Frustrating spins 1/2 on a truncated tetrahedron

All 12 sites have spin s = 1/2. H = Σ J Sᵢ·Sⱼ over 18 bonds:
J = 1 on 1–2, 1–11, 2–3, 2–4, 3–9, 4–5, 6–12, 7–8, 8–9, 9–10, 10–11, 11–12
J = x on 1–12, 3–4, 5–6, 5–7, 6–7, 8–10
As x rises from 0, bound the first point x* at which the ground state's total spin changes.

Bounds are rounded outwards (lower ones down, upper ones up), and the intercepts and slopes of the states' lines are rounded up.

Write H = A + xB. For x ≤ 0, Lieb–Mattis applies to the sublattices {1,3,4,8,10,12} and {2,5,6,7,9,11}, of spins 6×1/2 = 3 and 6×1/2 = 3, so S = 0. Let E be the lowest energy with S = 0, and F that of the other 6 sectors. Certified diagonalization (<0.1 s) gives, at x = 0:
S | multiplets | energy ≥ | slope ⟨B⟩ ≤
0 | 132 | −5.381 | 0.513
1 | 297 | −4.907 | 0.746
2 | 275 | −4.114 | 1.180
3 | 154 | −3.223 | 1.340
The 3 sectors left out have energy ≥ −1.520.

Split B into solvable pieces, with S(…) summing spins:
  0.5 S(5,6,7)² ≥ 0.5×(1/2)×(3/2) = 0.375
  S₁·S₁₂ ≥ −(1/2)×(1/2 + 1) = −0.75; likewise S₃·S₄ and S₈·S₁₀
Subtract the squares' s(s+1) terms, 1.5×0.75 = 1.125. So B ≥ 0.375 − 3×0.75 − 1.125 = −3. By Weyl, F ≥ −4.907 − 3x while E's state at x = 0 gives E ≤ −5.38 + 0.513x, so x* ≥ 0.473/3.513 ≥ 0.134.

E and F are concave, so they lie above their chords and below their states' lines ⟨A⟩ + x⟨B⟩. The spin holds while one of E's lines is under F's chords, and has changed once one of F's lines is under E's chords.
x = 2: E ≥ −7.338 with line −3.099 − 2.118x, and F ≥ −7.007 (S = 1) with line −2.163 − 2.421x.
  −5.38 + 0.513x minus F's chord is −0.473 at 0 and 2.653 at 2, so x* ≥ 2×0.473/3.126 ≥ 0.30.
x = 1: E ≥ −5.701 with line −4.606 − 1.094x, and F ≥ −5.014 (S = 1) with line −3.785 − 1.227x.
  [0, 1] is safe: at worst, where two of E's lines meet at 0.774/1.607, −5.132 < −4.959.
  [1, 2] is safe: at worst, where two of E's lines meet at 1.507/1.024, −6.216 < −5.955.

So S = 0 for every x up to 2, and x* is larger, if it exists. Classical spins start to cant near 0.111. Further diagonalization finds a ground state with S = 0 at x = 3, 5 and 10.